Casimir bounds for a Heisenberg magnet on the infinite honeycomb bilayer

Site i has spin sᵢ and spin vector Sᵢ (ħ = 1), for which its name also stands. Letters name the sites of a cell, subscripts give the cell's coordinates, and H is the sum of h over all translations. Enclose the ground-state energy per cell, e₀, for
  (a) h = a₀₀·b₀₀ + a₁₀·b₀₀ + a₀₁·b₀₀ + c₀₀·d₀₀ + c₁₀·d₀₀ + c₀₁·d₀₀ + a₀₀·c₀₀ + b₀₀·d₀₀, with all spins 1
  (b) h = 2a₀₀·b₀₀ + 2a₁₀·b₀₀ + 2a₀₁·b₀₀ + 2c₀₀·d₀₀ + 2c₁₀·d₀₀ + 2c₀₁·d₀₀ + a₀₀·c₀₀ + b₀₀·d₀₀, with all spins 5/2
  (c) h = a₀₀·b₀₀ + a₁₀·b₀₀ + a₀₁·b₀₀ + c₀₀·d₀₀ + c₁₀·d₀₀ + c₀₁·d₀₀ + a₀₀·c₀₀ + b₀₀·d₀₀, with all spins 3/2
  (d) h = 2a₀₀·b₀₀ + 2a₁₀·b₀₀ + 2a₀₁·b₀₀ + 2c₀₀·d₀₀ + 2c₁₀·d₀₀ + 2c₀₁·d₀₀ + a₀₀·c₀₀ + b₀₀·d₀₀, with all spins 1

(a) Giving each term its own lowest eigenvalue, e₀ ≥ −16. Larger blocks can do better, and the addition of angular momenta solves some of them. Translates of a term count as the same term.

If the spins of two groups of sites add up to p ≥ q, the scalar product of their spin vectors is at least −q(p + 1). Allowing stars (a site with some of its neighbours), write h as the sum of the left sides in
  a₁₁·(b₁₀ + b₀₁ + b₁₁ + c₁₁) ≥ −1·5 = −5
  d₀₀·(b₀₀ + c₀₀ + c₁₀ + c₀₁) ≥ −5
So e₀ ≥ −10. Allowing bipartite blocks (two groups with every bond between them) gains nothing.

For an upper bound, take the state, repeated in every cell, with
  a₀₀ᶻ = d₀₀ᶻ = 1, b₀₀ᶻ = c₀₀ᶻ = −1
A bond between separate factors of the state gives ⟨Sᵢᶻ⟩⟨Sⱼᶻ⟩. This gives ⟨h⟩ = −1 − 1 − 1 − 1 − 1 − 1 − 1 − 1 = −8.

Hence −10 ≤ e₀ ≤ −8, a gap of 25% of the trial energy's depth below the spectrum's mean (at 0).

(b) Term by term, e₀ ≥ −245/2.

Allowing stars, write h as the sum of the left sides in
  2a₁₁·(b₁₀ + b₀₁ + b₁₁) ≥ −2·(5/2)·(17/2) = −85/2
  c₁₁·(d₁₀ + d₀₁ + a₁₁ + d₁₁) ≥ −(5/2)·11 = −55/2
  d₀₀·(b₀₀ + c₀₀ + c₁₀ + c₀₁) ≥ −55/2
The shared terms add up: 1 + 1 = 2 for c₀₁·d₀₀, c₁₀·d₀₀, c₀₀·d₀₀. So e₀ ≥ −195/2 = −97.5. Allowing bipartite blocks gains nothing.

For an upper bound, take the state, repeated in every cell, with
  a₀₀ᶻ = d₀₀ᶻ = −5/2, b₀₀ᶻ = c₀₀ᶻ = 5/2
This gives ⟨h⟩ = 2·(−5/2)·(5/2) + 2·(5/2)·(−5/2) + 2·(5/2)·(−5/2) + 2·(5/2)·(−5/2) + 2·(−5/2)·(5/2) + 2·(−5/2)·(5/2) + (−5/2)·(5/2) + (5/2)·(−5/2) = −175/2 = −87.5.

Hence −97.5 ≤ e₀ ≤ −87.5, a gap of 11% of the trial energy's depth below the spectrum's mean (at 0).

(c) Term by term, e₀ ≥ −30.

Allowing stars, write h as the sum of the left sides in
  a₁₁·(b₁₀ + b₀₁ + b₁₁ + c₁₁) ≥ −(3/2)·7 = −21/2
  d₀₀·(b₀₀ + c₀₀ + c₁₀ + c₀₁) ≥ −21/2
So e₀ ≥ −21. Allowing bipartite blocks gains nothing.

For an upper bound, take the state, repeated in every cell, with
  a₀₀ᶻ = d₀₀ᶻ = 3/2, b₀₀ᶻ = c₀₀ᶻ = −3/2
This gives ⟨h⟩ = (3/2)·(−3/2) + (−3/2)·(3/2) + (−3/2)·(3/2) + (−3/2)·(3/2) + (3/2)·(−3/2) + (3/2)·(−3/2) + (3/2)·(−3/2) + (−3/2)·(3/2) = −18.

Hence −21 ≤ e₀ ≤ −18, a gap of 17% of the trial energy's depth below the spectrum's mean (at 0).

(d) Term by term, e₀ ≥ −28.

Allowing stars, write h as the sum of the left sides in
  2a₁₁·(b₁₀ + b₀₁ + b₁₁) ≥ −2·1·4 = −8
  c₁₁·(d₁₀ + d₀₁ + a₁₁ + d₁₁) ≥ −1·5 = −5
  d₀₀·(b₀₀ + c₀₀ + c₁₀ + c₀₁) ≥ −5
Here 1 + 1 = 2 for c₀₁·d₀₀, c₁₀·d₀₀, c₀₀·d₀₀. So e₀ ≥ −18. Allowing bipartite blocks gains nothing.

For an upper bound, take the state, repeated in every cell, with
  a₀₀ᶻ = d₀₀ᶻ = −1, b₀₀ᶻ = c₀₀ᶻ = 1
This gives ⟨h⟩ = 2·(−1) + 2·(−1) + 2·(−1) + 2·(−1) + 2·(−1) + 2·(−1) − 1 − 1 = −14.

Hence −18 ≤ e₀ ≤ −14, a gap of 29% of the trial energy's depth below the spectrum's mean (at 0).